Boundary terms in a cluster bound for the spinless t–V model on the square lattice with flux π at n = 1/2

Spinless fermions move on an infinite two-dimensional lattice with sites A and B in each cell. Each cell's bonds, with the far end's cell offset in brackets, are of two types:
  α: A–B, B–A(1,0), with t = 1
  β: A–A(0,1), with t = 1; B–B(0,1), with t = −1
Each site has four bonds.

  H = Σ_bonds [−t T_ij + V q_i q_j],

with T_ij = c†_i c_j + h.c. and q_i = n_i − ½. Here V = 6. There are n = 1/2 fermions per site, or 1 per cell, and e is the ground-state energy per site.

Take the cluster A00 B00 A01 B01 A02 B02 B03 A11 A12, with sites numbered 1 to 9 in that order. Sites are named by position, so B10 is site B of cell (1,0). Which equalities between the means of equivalent operators raise its lower bound on e most, starting from equal weights?

Bounds are rounded outwards (lower ones down, upper ones up). Gaps and percentages come from the printed numbers.

Averaging a ground state over the lattice's symmetries keeps its energy and gives equivalent terms equal means. All sites are equivalent. Symmetries may change signs of c, so within a type a hopping on a bond of opposite t counts with a minus sign. So if a cluster operator h has the same total coefficient, for each type of term, as one cell of H, then 2e = ⟨h⟩, which is at least the lowest level λ of h over all sectors of particle number. Particle–hole symmetry makes a chemical potential unnecessary. A cluster's means refer to the lowest state of h, or to a mixture if there are several. The cluster has the bonds α 12 34 48 56 69, β 13 24 35 46 67 89. Equal weights give
  h = −0.4(T_12 + T_34 + T_48 + T_56 + T_69) − (1/3)(T_13 + T_35 + T_89) + (1/3)(T_24 + T_46 + T_67) + 2.4(q_1 q_2 + q_3 q_4 + q_4 q_8 + q_5 q_6 + q_6 q_9) + 2(q_1 q_3 + q_2 q_4 + q_3 q_5 + q_4 q_6 + q_6 q_7 + q_8 q_9),
and e ≥ −3.20548. The largest sector has 126 states. Some of the means that should agree are (uncertified)
  T_12 0.387, T_34 0.170, T_48 0.194, T_56 0.190, T_69 0.186;
  T_13 0.192, −T_24 0.150, T_35 0.203, −T_46 0.107, −T_67 0.193, T_89 0.279;
  q_1 q_3 −0.223, q_2 q_4 −0.222, q_3 q_5 −0.237, q_4 q_6 −0.225, q_6 q_7 −0.239, q_8 q_9 −0.241.

Upper bounds come from trial states. Uncorrelated sites, filled at random, have energy 0. A Hartree–Fock state in a doubled cell (densities that differ by up to 0.98 on equivalent sites) gives e ≤ −3.11064. Separate strips holding 9/10 of the bonds, in matrix-product states of bond dimension 50, give e ≤ −2.53706. A gap is the distance from a lower bound to −3.11064, relative to the energy 3.11064 gained over the uncorrelated sites.

If operators F and G are equivalent in the lattice, a multiple of F − G may be added to h, and the best one forces ⟨F⟩ = ⟨G⟩. The sign changes can also make a mean vanish. Such operators are left out here, although forcing them to zero may gain more than any of these relations. For the five types of operator whose means disagree most, among simple ones on up to three orbitals, imposing just the most violated relation gives
  T_12 − T_34, with mean 0.217: e ≥ −3.19480;
  T_89 + T_46, with mean 0.172: e ≥ −3.19795;
  q_5 T_23 − q_8 T_79, with mean 0.021: e ≥ −3.19730;
  q_5 q_7 − q_2 q_8, with mean 0.021: e ≥ −3.19834;
  q_7 T_23 − q_2 T_57, with mean 0.020: e ≥ −3.19722.
Each step below makes such trials and keeps the best, reoptimizing all coefficients. An arrow is a translation, and ~ another symmetry.
step | F | G | their sites | ⟨F⟩, ⟨G⟩ before | both after | lower bound | its rise as a share of the starting gap
1 | T_12 | T_34 | A00 B00 → A01 B01 | 0.387, 0.170 | 0.228 | −3.19480 | 11%
2 | q_4 q_6 | q_8 q_9 | B01 B02 ~ A11 A12 | −0.223, −0.241 | −0.232 | −3.16762 | 29%
3 | q_5 q_7 | q_4 q_9 | A02 B03 ~ B01 A12 | 0.240, 0.217 | 0.233 | −3.15987 | 8.2%
4 | q_4 q_8 | q_1 q_2 | B01 A11 ~ A00 B00 | −0.231, −0.244 | −0.241 | −3.15261 | 7.7%
5 | T_35 | −T_24 | A01 A02 ~ B00 B01 | 0.256, 0.086 | 0.129 | −3.14487 | 8.2%
6 | T_13 | −T_46 | A00 A01 ~ B01 B02 | 0.258, 0.085 | 0.124 | −3.13089 | 15%
7 | T_69 | T_34 | B02 A12 ~ A01 B01 | 0.168, 0.125 | 0.136 | −3.13001 | 0.9%
8 | q_3 T_79 | q_5 T_28 | A01 B03 A12 ~ A02 B00 A11 | 0.015, −0.005 | −0.004 | −3.12929 | 0.8%
9 | q_6 q_7 | q_3 q_5 | B02 B03 ~ A01 A02 | −0.230, −0.243 | −0.240 | −3.12343 | 6.2%
10 | T_48 | T_34 | B01 A11 ~ A01 B01 | 0.148, 0.126 | 0.131 | −3.12318 | 0.3%
11 | q_1 T_38 | q_8 T_59 | A00 A01 A11 ~ A11 A02 A12 | 0.006, −0.004 | 0.004 | −3.12305 | 0.1%
12 | q_2 q_8 | q_4 q_5 | B00 A11 ~ B01 A02 | 0.240, 0.231 | 0.234 | −3.12186 | 1.3%
13 | q_7 q_9 | q_2 q_8 | B03 A12 ~ B00 A11 | 0.241, 0.234 | 0.234 | −3.12141 | 0.5%
14 | q_5 T_68 | q_1 T_28 | A02 B02 A11 ~ A00 B00 A11 | 0.005, −0.004 | 0.003 | −3.12106 | 0.4%
15 | q_2 q_4 | q_1 q_3 | B00 B01 ~ A00 A01 | −0.237, −0.244 | −0.240 | −3.11958 | 1.6%

At step 2 the largest mismatch, 0.176 between T_89 and −T_46, would have gained 0.00780, against 0.02718 for the one kept. Steps 3, 8, 11, 12, 13 and 14 bring in operators that h did not contain. Rounded to three decimals, the final certificate adds to h
  0.303(T_12 − T_34) + 6.926(q_4 q_6 − q_8 q_9) + 3.31(q_5 q_7 − q_4 q_9) + 3.641(q_4 q_8 − q_1 q_2) + 0.227(T_35 + T_24) + 0.313(T_13 + T_46) − 0.004(T_69 − T_34) + 0.072(q_3 T_79 − q_5 T_28) + 2.187(q_6 q_7 − q_3 q_5) + 0.009(T_48 − T_34) + 0.097(q_1 T_38 − q_8 T_59) + 1.323(q_2 q_8 − q_4 q_5) + 0.554(q_7 q_9 − q_2 q_8) + 0.171(q_5 T_68 − q_1 T_28) + 0.668(q_2 q_4 − q_1 q_3).
With 0, 1, 2, … fermions the lowest levels are about 6.00, −3.29, −6.05, −6.236, −6.239, −6.239, −6.236, −6.05, −3.29, 6.00. The proved minimum gives e ≥ −6.23917/2 ≥ −3.11959. A separate certificate, not shown, has less rounded coefficients, and its own minimum over all particle numbers gives −3.11958.

Optimizing the weights of H's terms imposes 18 relations and gives −3.12007. Whole families add to that:
family | more relations | lower bound | share of that gap closed
+ q_i q_j | 17 | −3.11390 | 65%
+ T_ij | 6 | −3.11984 | 2.4%
+ the families on up to two orbitals together | 23 | −3.11388 | 66%
+ the families on up to three orbitals together | 103 | −3.11352 | 69%
The single families' largest mismatches at the optimized weights are q_1 q_6 −0.231 against q_7 q_8 −0.241; T_58 0.025 against T_18 −0.060.
The last row includes 80 relations from families that were not tried alone. The last row took 10 s from a warm start, and the 15 chosen relations reach 93% of its gain over their starting point.

Result: −3.11352 ≤ e ≤ −3.11064, a gap of 0.093%. The lower bound comes from adding the families on up to three orbitals together, by a separate certificate that is not shown.